Josephson array at offset charge 1/2 on the checkerboard lattice: moment bootstrap

On the infinite checkerboard lattice (a square lattice with both diagonals in every second square), each site has a phase θ and an integer charge n = −i∂/∂θ. A site has 4 square bonds and 2 diagonal bonds. With ν = n − 1/2 and θ_ij = θ_i − θ_j,
H = ½ Σ ν_i² + (1/8) Σ_⟨ij⟩ ν_i ν_j − 0.1 Σ_square cos θ_ij − 0.2 Σ_diagonal cos θ_ij.
Bound the ground-state energy per site, e.

Bounds and proved ranges are rounded outwards (lower ends down, upper ends up). Gaps come from the rounded bounds.

A first lower bound is an uncertainty relation. Let C + iS = 0.1 Σ_square exp i(θ − θ_j) + 0.2 Σ_diagonal exp i(θ − θ_j) around a site, so that C² + S² ≤ 0.64. For A = ν − i(3/2)S, A†A ≥ 0 reads ν² ≥ (3/2)C − (9/4)S². Using 2ν_i ν_j ≥ −ν_i² − ν_j², a site's energy is at least (1/8)ν² − ½C ≥ (9/32)C² − (5/16)C − 0.18, so e ≥ −0.267. Using instead ν² ≥ 1/4 and C ≤ 0.8 gives −0.36875.

Trial states give the upper bounds −0.0186 from a mean-field product with ⟨n⟩ = 0.50 and |⟨exp iθ⟩| = 0.68; −0.0311 from a product of clusters of 4 sites.

The bootstrap works with the moments of a large periodic lattice's ground state, which stays a ground state when averaged over the space group, complex conjugation, the global phase and (θ, ν) → (−θ, −ν). Let 1 be a neighbour of site 0 across a square bond and 2 be a neighbour across a diagonal bond, and average over the choices. Products are Weyl-ordered. Then
e = ½⟨ν²⟩ + ¼⟨ν₀ν₁⟩ + (1/8)⟨ν₀ν₂⟩ − 0.2⟨cos(θ₀ − θ₁)⟩ − 0.2⟨cos(θ₀ − θ₂)⟩.
Minimizing this under constraints that the ground state obeys gives a lower bound. For any operators O, the matrix ⟨O†O′⟩ is positive (positivity), and ⟨[H, O]⟩ = 0 (stationarity). As no O can lower the energy, the matrix G(O, O′) = ½⟨O†[H, O′] + O′†[H, O]⟩ is positive too (stability). For example,
G(ν, ν) = 0.2⟨cos(θ₀ − θ₁)⟩ + 0.2⟨cos(θ₀ − θ₂)⟩
G(exp(iθ), exp(iθ)) = 1/2

The first rung is positivity for the operators 1, ν₀, and ν_j and exp ±iθ_0j for the 6 neighbours j of site 0. Later rungs add stationarity and stability, which grow with the moments in use, and these groups of operators (not counting any that the first rung has):
phases (23 operators): exp iθ within two steps
two-step (62 operators): exp iθ_ik for two-step paths ijk that contain site 0
doubles (12 operators): exp 2iθ_ij on bonds at site 0
kicks (38 operators): exp iθ_i times 1, ν_i, ν_j or exp iθ_ij on the same bonds
currents (24 operators): ν_i exp ±iθ_ij there
integers: ⟨O†N(N − 1)O′⟩ is positive for phase factors O, as N = n₀ or n₀ + n_j is a whole number
Each dual certificate is checked in interval arithmetic. Its residual is controlled by a priori bounds from ⟨ν²⟩ ≤ 5.0, which holds because e is at most the energy of n = 0.

Each row keeps the earlier constraints. Where there was a choice, the first column shows the gap that each candidate would leave, and the best was taken. Gaps to −0.0311 are relative to the best trial state's gain over the state n = 0, which is 7/32 + 0.0311 ≈ 0.2499.
gap if added | added | moments | largest matrix | e ≥ | gap | seconds (other candidates excluded)
– | first rung | 21 | 20 | −0.1268 | 38% | 0.02
phases 38%, two-step 32%, doubles 30%, kicks 25%, currents 25%, integers 37%, stationarity 38%, stability 38% | kicks | 72 | 38 | −0.0926 | 25% | 0.02
phases 23%, two-step 24%, doubles 25%, currents 25%, integers 23%, stationarity 24%, stability 23% | integers | 185 | 38 | −0.0879 | 23% | 0.05
phases 21%, two-step 22%, doubles 23%, currents 19%, stationarity 22%, stability 22% | currents | 191 | 44 | −0.0798 | 19% | 0.08
phases 17%, two-step 15%, doubles 18%, stationarity 19%, stability 19% | two-step | 1043 | 106 | −0.0687 | 15% | 0.9
phases 15%, doubles 15%, stationarity 15%, stability 15% | doubles | 1115 | 118 | −0.0678 | 15% | 1
phases 15%, stationarity 15%, stability 15% | stationarity | 1115 | 118 | −0.0677 | 15% | 1
phases 15%, stability 15% | phases | 1115 | 118 | −0.0677 | 15% | 1
– | stability | 2796 | 118 | −0.0677 | 15% | 18
The last rung has 99 stationarity equations. Its gap is 19% without currents, 19% without integers, 16% without two-step and still 15% without any one of doubles, stationarity, kicks, phases or stability.

Some optimal moments of the first and last rungs follow. They are uncertified, and quantities at an optimum use their unrounded values. Extremizing a moment on the last rung, with the energy held below the best trial state's, proves a range for it. A dash marks a first-rung moment that isn't in e, or a range that wasn't calculated.
moment | first rung | last rung | proved range
⟨ν²⟩ | 0.19 | 0.33 | 0.26 to 0.50
⟨cos(θ₀ − θ₁)⟩ | 0.51 | 0.51 | 0.21 to 0.60
⟨cos(θ₀ − θ₂)⟩ | 0.54 | 0.54 | 0.30 to 0.63
⟨ν₀ν₁⟩ | −0.026 | −0.058 | –
⟨cos(2θ₀ − 2θ₁)⟩ | – | 0.058 | –
In all, −0.0677 ≤ e ≤ −0.0311. Fitted to the last rung's moments, the operator A ≈ ν₀ − 0.2i Σ_square sin θ_0j − 0.31i Σ_diagonal sin θ_0j + 0.098i Σ_square sin 2θ_0j + 0.15i Σ_diagonal sin 2θ_0j has ⟨A†A⟩ = 0.0099 before rounding, against 0.33 for its first term alone, so its square is a nearly tight constraint.

With kicks, integers, currents, two-step and doubles added, at other Josephson couplings:
factor | e ≥ | trial state's e | ⟨ν²⟩
1/4 | 0.065 | 0.088 | 0.249 to 0.338
1/2 | 0.026 | 0.055 | 0.24 to 0.41
2 | −0.302 | −0.253 | 0.29 to 0.82
4 | −0.861 | −0.800 | 0.45 to 1.21